A moment bootstrap for the two-orbital Kanamori model on the diamond lattice at n = 2

Spin-½ electrons move on an infinite three-dimensional lattice with sites A and B in each cell. Each site i also has a second orbital, labelled i′. Each cell's bonds, with the far end's cell offset in brackets, are A–B, B–A(1,0,0), B–A(0,1,0), B–A(0,0,1). Each site has four bonds.

  H = Σ_bonds [−t T_ij − t′ T_i′j′] + Σ_sites [(U/2) q_i² + (U₂/2) q_i′² + U′ q_i q_i′ − J_H(2 S_i·S_i′ + (1/2) q_i q_i′ − P_ii′)],

with T_ij = Σ_σ (c†_iσ c_jσ + h.c.), q_i = n_i − 1, S_i the spin at i and P_ij = c†_i↑ c†_i↓ c_j↓ c_j↑ + h.c. Here t = 1, t′ = 0.5, U = 2, U₂ = 2, U′ = 1 and J_H = 0.5. There are n = 2 electrons per site, or 4 per cell, and e is the ground-state energy per site. Which families of operators raise the lower bound on e most?

Bounds on e are rounded outwards (lower ones down, upper ones up). Gaps and percentages come from the rounded bounds.

For any operators O_a, the matrix ⟨O_a† O_b⟩ is positive semidefinite. The expectation values (moments) of a ground state averaged over the symmetries of H, particle–hole included, obey this. So the least energy of all symmetric moments that do, and that have the given density, is a lower bound, which a sum of squares certifies. Sites are named by position, so B100 is site B of cell (1,0,0). The equations of motion
  [c↑(A111), H] = −[c↑(B011) + c↑(B101) + c↑(B110) + c↑(B111)] + 2(n↓(A111) − ½) c↑(A111) + 0.75 q(A111′) c↑(A111) − 0.5(S(A111′)·σ c(A111))↑ + 0.5 c†↓(A111) c↓(A111′) c↑(A111′),
  [c↑(A111′), H] = −0.5 [c↑(B011′) + c↑(B101′) + c↑(B110′) + c↑(B111′)] + 2(n↓(A111′) − ½) c↑(A111′) + 0.75 q(A111) c↑(A111′) − 0.5(S(A111)·σ c(A111′))↑ + 0.5 c†↓(A111′) c↓(A111) c↑(A111)
suggest which O to try, with σ the Pauli matrices.

Positive density matrices on single bonds, kept throughout, give e ≥ −5.1216. At that optimum the amplitudes g = ⟨c†_i↑ c_j↑⟩ around the unprimed orbital of a site have Σg² = 4 × 0.494² ≈ 0.976, above Pauli's limit ⟨n↑⟩(1 − ⟨n↑⟩) = 0.500 × 0.500 ≈ 0.250. Operators are taken from windows: those of radius 0 and 1, counted in bonds, around the sites A000 B000 A001 hold 3 and 11 sites. Taking as O every c_i and c†_i in the largest window gives −2.9242. That optimum has Σg² = 4 × 0.238² ≈ 0.227. The orbital is empty, spin up, spin down or doubly occupied with probabilities 0.038, 0.462, 0.462 and 0.038, for which Cauchy–Schwarz allows 0.462(√0.038 + √0.038)² ≈ 0.070, so no state has these moments. Adding all on-site c†cc gives −2.1143.

Upper bounds come from trial states. Uncorrelated sites, filled at random so as to minimize just the on-site terms, have energy −0.25. A Hartree–Fock state (local spins up to 0.33 per orbital, hardly any net spin) gives e ≤ −1.7608. Separate rods holding 5/8 of the bonds, in matrix-product states of bond dimension 50, give e ≤ −1.2570. A gap is the distance from a lower bound to −1.7608, relative to the energy −0.25 + 1.7608 = 1.5108 gained over the uncorrelated sites.

Each round now tries every remaining family and keeps the best. One-site operators fill the window of radius 1, and the others that of radius 0, which has 2 bonds. Here a pair i, j is a bond; a triple i, j, k is any three connected sites; l is two bonds from i; b_iσ = (2n_i,−σ − 1)c_iσ. Adjoints and all spin components are included, and an index may be primed. A ground state also has ⟨[H, O]⟩ = 0, which is tried for number-conserving O of low degree whose equation needs no new moments. Each entry is the rise of the rounded lower bound, in percent of the distance 0.3535 from −2.1143 to the upper bound, and 0 stands for anything under 0.05.
family | new moments at first | round 1 | round 2 | round 3 | round 4
{n_i, n_i², S_i S_i′, c†_i c_i′, S_i, c†_i c_j} | 219 | 0 | 0 | 0 | 0
{c_i c_i, c_i c_j} | 65 | 0 | 0 | 0 | 0
q_i c_j | 137 | 0 | 0.2 | kept | kept
S_i c_j | 169 | 0.5 | kept | kept | kept
c†_i c_j c_j | 135 | 0 | 0.2 | 0.7 | kept
{c†_i b_j, b†_i b_j} | 112 | 0 | 0 | 0 | 0
c†_i c_j c_k | 483 | 0 | 0 | 0 | 0.1
q_i q_j c_k | 500 | 0 | 0 | 0 | 0
c_i c_j c_k | 14 | 0 | 0 | 0 | 0
c_i c_l | 14 | 0 | 0 | 0 | 0
q_i c_l | 171 | 0 | 0 | 0 | 0.1
S_i c_l | 211 | 0 | 0 | 0 | 0.3
⟨[H, O]⟩ = 0 | 0 | 0 | 0 | 0 | 0
Once q_i c_j is in, the gain from c†_i c_j c_j grows from 0.2% to 0.7%.

In the ladder each row adds to those above it. The last columns are some uncertified means at one optimum. Sums and limits use their unrounded values.
added | moments | largest matrix | seconds for this solve alone | lower bound | gap | q_i² | q_i′² | S_i·S_i′ | T_ij | T_i′j′ | Σg² | its Cauchy–Schwarz limit
bonds only | 282 | 36 | 0.1 | −5.1216 | 222% | 0.440 | 0.383 | 0.022 | 1.976 | 1.934 | 0.976 | 0.246
c_i | 288 | 36 | 0.2 | −2.9242 | 77% | 0.076 | 0.076 | 0.208 | 0.953 | 0.953 | 0.227 | 0.070
on-site c†cc | 446 | 110 | 0.4 | −2.1143 | 23% | 0.363 | 0.261 | 0.064 | 0.901 | 0.827 | 0.203 | 0.231
S_i c_j | 615 | 126 | 0.5 | −2.1124 | 23% | 0.365 | 0.264 | 0.063 | 0.901 | 0.829 | 0.203 | 0.232
q_i c_j | 768 | 142 | 0.8 | −2.1118 | 23% | 0.365 | 0.265 | 0.064 | 0.901 | 0.829 | 0.203 | 0.232
c†_i c_j c_j | 937 | 158 | 1 | −2.1092 | 23% | 0.366 | 0.271 | 0.064 | 0.901 | 0.833 | 0.203 | 0.232
S_i c_l | 1137 | 166 | 2 | −2.1083 | 23% | 0.367 | 0.274 | 0.064 | 0.901 | 0.834 | 0.203 | 0.232
A spin with four neighbours has Σ_j S_i·S_j ≥ −1.5. In the row 'c_i', the unprimed orbital of a site holds a spin with probability 0.924, which allows −1.386, yet the sum is −2.167. The later rows respect this to 0.01 on that orbital.

From the bound −2.1083 after round 4, leaving out c_i costs 0.9880; on-site c†cc costs 0.5243; S_i c_j costs 0.0051; c†_i c_j c_j costs 0.0035; q_i c_j costs 0.0035; S_i c_l costs 0.0009.

The gap 0.3475 of the best bound splits among the terms of H by the difference of their uncertified means:
term | coefficient per site | mean in the bound | in the best trial state | part of the gap
q_i² | 1 | 0.3671 | 0.4446 | 0.078
q_i′² | 1 | 0.2736 | 0.2794 | 0.006
q_i q_i′ | 0.75 | −0.0480 | 0.0000 | 0.036
S_i·S_i′ | −1 | 0.0642 | 0.0553 | 0.009
P_ii′ | 0.5 | −0.0239 | 0.0000 | 0.012
T_ij | −2 | 0.9015 | 0.8609 | 0.081
T_i′j′ | −1 | 0.8340 | 0.7079 | 0.126

Result: −2.1083 ≤ e ≤ −1.7608, a gap of 23%.